The order of levels in a quadratic-plus-cubic potential in three dimensions

(a) A particle in three dimensions has H = −∇² + V with V = r³ + 4r² (ħ²/2m = 1). Let E(n, ℓ) be the level with n radial nodes and angular momentum ℓ ≥ 0. Place E(1, 0) among the nodeless levels E(0, ℓ).
(b) As in (a), with V = 2r³ + 4r².
(c) As in (a), with V = 9r³ + 4r².

Bounds are rounded outwards (lower ones down, upper ones up). Percentages come from the rounded numbers as printed.

(a) Sector ℓ = 0. Here ∇²ψ = ψ″ + 2ψ′/r, with weight r². The harmonic potential V₀ = 144r²/25 has levels eₙ = (12/5)(4n + 3). Since
  V − V₀ + 5/6 = r³ − 44r²/25 + 5/6 = r(r − 6/5)² + (16/25)(r − 9/8)² + 7/300 ≥ 0
min–max gives E(1, 0) ≥ 84/5 − 5/6 = 479/30.

Take φ = r² e^(−4r) and the orthogonal χ = (r − 7/8)φ. Matrix elements are taken as (g, Hh) = ∫(g′h′ + Vgh). Averaging over the normalized φ², ⟨rⁿ⁺¹⟩/⟨rⁿ⟩ = (n + 7)/8, so ⟨1/r²⟩ = 32/15, ⟨1/r⟩ = 4/3, ⟨r⟩ = 7/8, ⟨r²⟩ = 7/8, ⟨r³⟩ = 63/64, ⟨r⁴⟩ = 315/256 and ⟨r⁵⟩ = 3465/2048. Then
  (φ, Hφ) = ⟨r³ + 4r² + 16 − 16/r + 4/r²⟩ = 63/64 + 7/2 + 16 − 64/3 + 128/15 = 2459/320
  (φ, Hχ) = ⟨r⁴ + 25r³/8 − 7r²/2 + 16r − 34 + 20/r − 7/(2r²)⟩ = 315/256 + 1575/512 − 49/16 + 14 − 34 + 80/3 − 112/15 = 1137/2560
  (χ, Hχ) = ⟨r⁵ + 9r⁴/4 − 399r³/64 + 305r²/16 − 52r + 225/4 − 91/(4r) + 49/(16r²)⟩ = 3465/2048 + 2835/1024 − 25137/4096 + 2135/128 − 91/2 + 225/4 − 91/3 + 98/15 = 40001/20480
  ‖χ‖² = ⟨r² − 7r/4 + 49/64⟩ = 7/8 − 49/32 + 49/64 = 7/64
The Ritz values solve (E − 2459/320)(E − 40001/2240) = 1292769/716800, so E(0, 0) ≤ 28607/2240 − √((5697/1120)² + 1292769/716800) < 7.52 and E(1, 0) ≤ 28607/2240 + √((5697/1120)² + 1292769/716800) < 18.04.

Sector ℓ = 1, where ψ = rf(r) times a harmonic and the weight is r⁴. The state f = e^(−a²r²/2) has ⟨rⁿ⁺²⟩/⟨rⁿ⟩ = (n + 5)/(2a²) and ⟨r⟩ = 8/(3√π·a), and kinetic energy 5a²/2. So ⟨H⟩ = 5a²/2 + 8/(√π·a³) + 10/a², which has a minimum near a = 1.55, and a = 3/2 gives E(0, 1) ≤ 45/8 + 64/(27√π) + 40/9 < 11.41.

Sector ℓ = 3, where ψ = r³f(r) times a harmonic and the weight is r⁸. Here H ≥ inf U with U = V + div W − W² and div W = W′ + 8W/r. For W = 5r/2,
  div W = 45/2 and W² = 25r²/4
  U = r³ − 9r²/4 + 45/2
  U − 104/5 = r³ − 9r²/4 + 17/10 = (r − 3/2)²(r + 3/4) + 1/80 ≥ 0
so E(0, 3) ≥ 104/5 = 20.8.

So E(0, 1) < E(1, 0) < E(0, 3), with 15.96 ≤ E(1, 0) ≤ 18.04, a width of 22% of its numerical height above E(0, 0). These bounds don't place E(0, 2). Numerically (uncertified), E(1, 0) ≈ 16.351, E(0, 0) ≈ 6.703, E(0, 1) ≈ 11.378, E(0, 2) ≈ 16.169 and E(0, 3) ≈ 21.056.

(b) Sector ℓ = 0. Here ∇²ψ = ψ″ + 2ψ′/r, with weight r². The harmonic potential V₀ = 64r²/9 has levels eₙ = (8/3)(4n + 3). Since
  V − V₀ + 9/8 = 2r³ − 28r²/9 + 9/8 = 2r(r − 1)² + (8/9)(r − 9/8)² ≥ 0
min–max gives E(1, 0) ≥ 56/3 − 9/8 = 421/24.

Take φ = r^(3/2) e^(−4r) and the orthogonal χ = (r − 3/4)φ. Averaging over the normalized φ², ⟨rⁿ⁺¹⟩/⟨rⁿ⟩ = (n + 6)/8, so ⟨1/r²⟩ = 16/5, ⟨1/r⟩ = 8/5, ⟨r⟩ = 3/4, ⟨r²⟩ = 21/32, ⟨r³⟩ = 21/32, ⟨r⁴⟩ = 189/256 and ⟨r⁵⟩ = 945/1024. Then
  (φ, Hφ) = ⟨2r³ + 4r² + 16 − 12/r + 9/(4r²)⟩ = 21/16 + 21/8 + 16 − 96/5 + 36/5 = 127/16
  (φ, Hχ) = ⟨2r⁴ + 5r³/2 − 3r² + 16r − 28 + 51/(4r) − 27/(16r²)⟩ = 189/128 + 105/64 − 63/32 + 12 − 28 + 102/5 − 27/5 = 19/128
  (χ, Hχ) = ⟨2r⁵ + r⁴ − 39r³/8 + 73r²/4 − 44r + 157/4 − 99/(8r) + 81/(64r²)⟩ = 945/512 + 189/256 − 819/256 + 1533/128 − 33 + 157/4 − 99/5 + 81/20 = 953/512
  ‖χ‖² = ⟨r² − 3r/2 + 9/16⟩ = 21/32 − 9/8 + 9/16 = 3/32
The Ritz values solve (E − 127/16)(E − 953/48) = 361/1536, so E(0, 0) ≤ 667/48 − √((143/24)² + 361/1536) < 7.92 and E(1, 0) ≤ 667/48 + √((143/24)² + 361/1536) < 19.88.

Sector ℓ = 1, where ψ = rf(r) times a harmonic and the weight is r⁴. The state f = e^(−a²r²/2) has ⟨rⁿ⁺²⟩/⟨rⁿ⟩ = (n + 5)/(2a²) and ⟨r⟩ = 8/(3√π·a), and kinetic energy 5a²/2. So ⟨H⟩ = 5a²/2 + 16/(√π·a³) + 10/a², which has a minimum near a = 1.64, and a = 5/3 gives E(0, 1) ≤ 125/18 + 432/(125√π) + 18/5 < 12.50.

Sector ℓ = 3, where ψ = r³f(r) times a harmonic and the weight is r⁸. Here H ≥ inf U with U = V + div W − W² and div W = W′ + 8W/r. For W = 11r/4,
  div W = 99/4 and W² = 121r²/16
  U = 2r³ − 57r²/16 + 99/4
  U − 23 = 2r³ − 57r²/16 + 7/4 = (r − 6/5)²(2r + 175/144) + r²/45 + 11r/300 ≥ 0
so E(0, 3) ≥ 23.

So E(0, 1) < E(1, 0) < E(0, 3), with 17.54 ≤ E(1, 0) ≤ 19.88, a width of 21% of its numerical height above E(0, 0). These bounds don't place E(0, 2). Numerically (uncertified), E(1, 0) ≈ 18.179, E(0, 0) ≈ 7.280, E(0, 1) ≈ 12.483, E(0, 2) ≈ 17.875 and E(0, 3) ≈ 23.420.

(c) Sector ℓ = 0. Here ∇²ψ = ψ″ + 2ψ′/r, with weight r². The harmonic potential V₀ = 16r² has levels eₙ = 4(4n + 3). Since
  V − V₀ + 256/81 = 9r³ − 12r² + 256/81 = (r − 8/9)²(9r + 4) ≥ 0
min–max gives E(1, 0) ≥ 28 − 256/81 = 2012/81.

Take φ = r² e^(−6r) and the orthogonal χ = (r − 7/12)φ. Averaging over the normalized φ², ⟨rⁿ⁺¹⟩/⟨rⁿ⟩ = (n + 7)/12, so ⟨1/r²⟩ = 24/5, ⟨1/r⟩ = 2, ⟨r⟩ = 7/12, ⟨r²⟩ = 7/18, ⟨r³⟩ = 7/24, ⟨r⁴⟩ = 35/144 and ⟨r⁵⟩ = 385/1728. Then
  (φ, Hφ) = ⟨9r³ + 4r² + 36 − 24/r + 4/r²⟩ = 21/8 + 14/9 + 36 − 48 + 96/5 = 4097/360
  (φ, Hχ) = ⟨9r⁴ − 5r³/4 − 7r²/3 + 36r − 51 + 20/r − 7/(3r²)⟩ = 35/16 − 35/96 − 49/54 + 21 − 51 + 40 − 56/5 = −1229/4320
  (χ, Hχ) = ⟨9r⁵ − 13r⁴/2 − 77r³/48 + 1345r²/36 − 78r + 225/4 − 91/(6r) + 49/(36r²)⟩ = 385/192 − 455/288 − 539/1152 + 9415/648 − 91/2 + 225/4 − 91/3 + 98/15 = 74483/51840
  ‖χ‖² = ⟨r² − 7r/6 + 49/144⟩ = 7/18 − 49/72 + 49/144 = 7/144
The Ritz values solve (E − 4097/360)(E − 74483/2520) = 1510441/907200, so E(0, 0) ≤ 51581/2520 − √((3817/420)² + 1510441/907200) < 11.29 and E(1, 0) ≤ 51581/2520 + √((3817/420)² + 1510441/907200) < 29.65.

Sector ℓ = 1, where ψ = rf(r) times a harmonic and the weight is r⁴. The state f = e^(−a²r²/2) has ⟨rⁿ⁺²⟩/⟨rⁿ⟩ = (n + 5)/(2a²) and ⟨r⟩ = 8/(3√π·a), and kinetic energy 5a²/2. So ⟨H⟩ = 5a²/2 + 72/(√π·a³) + 10/a², which has a minimum near a = 2.00, and a = 2 gives E(0, 1) ≤ 10 + 9/√π + 5/2 = 25/2 + 9/√π < 17.58.

Sector ℓ = 3, where ψ = r³f(r) times a harmonic and the weight is r⁸. Here H ≥ inf U with U = V + div W − W² and div W = W′ + 8W/r. For W = 4r,
  div W = 36 and W² = 16r²
  U = 9r³ − 12r² + 36
  U − 2660/81 = 9r³ − 12r² + 256/81 = (r − 8/9)²(9r + 4) ≥ 0
so E(0, 3) ≥ 2660/81 > 32.83.

So E(0, 1) < E(1, 0) < E(0, 3), with 24.83 ≤ E(1, 0) ≤ 29.65, a width of 30% of its numerical height above E(0, 0). These bounds don't place E(0, 2). Numerically (uncertified), E(1, 0) ≈ 26.312, E(0, 0) ≈ 10.004, E(0, 1) ≈ 17.554, E(0, 2) ≈ 25.557 and E(0, 3) ≈ 33.915.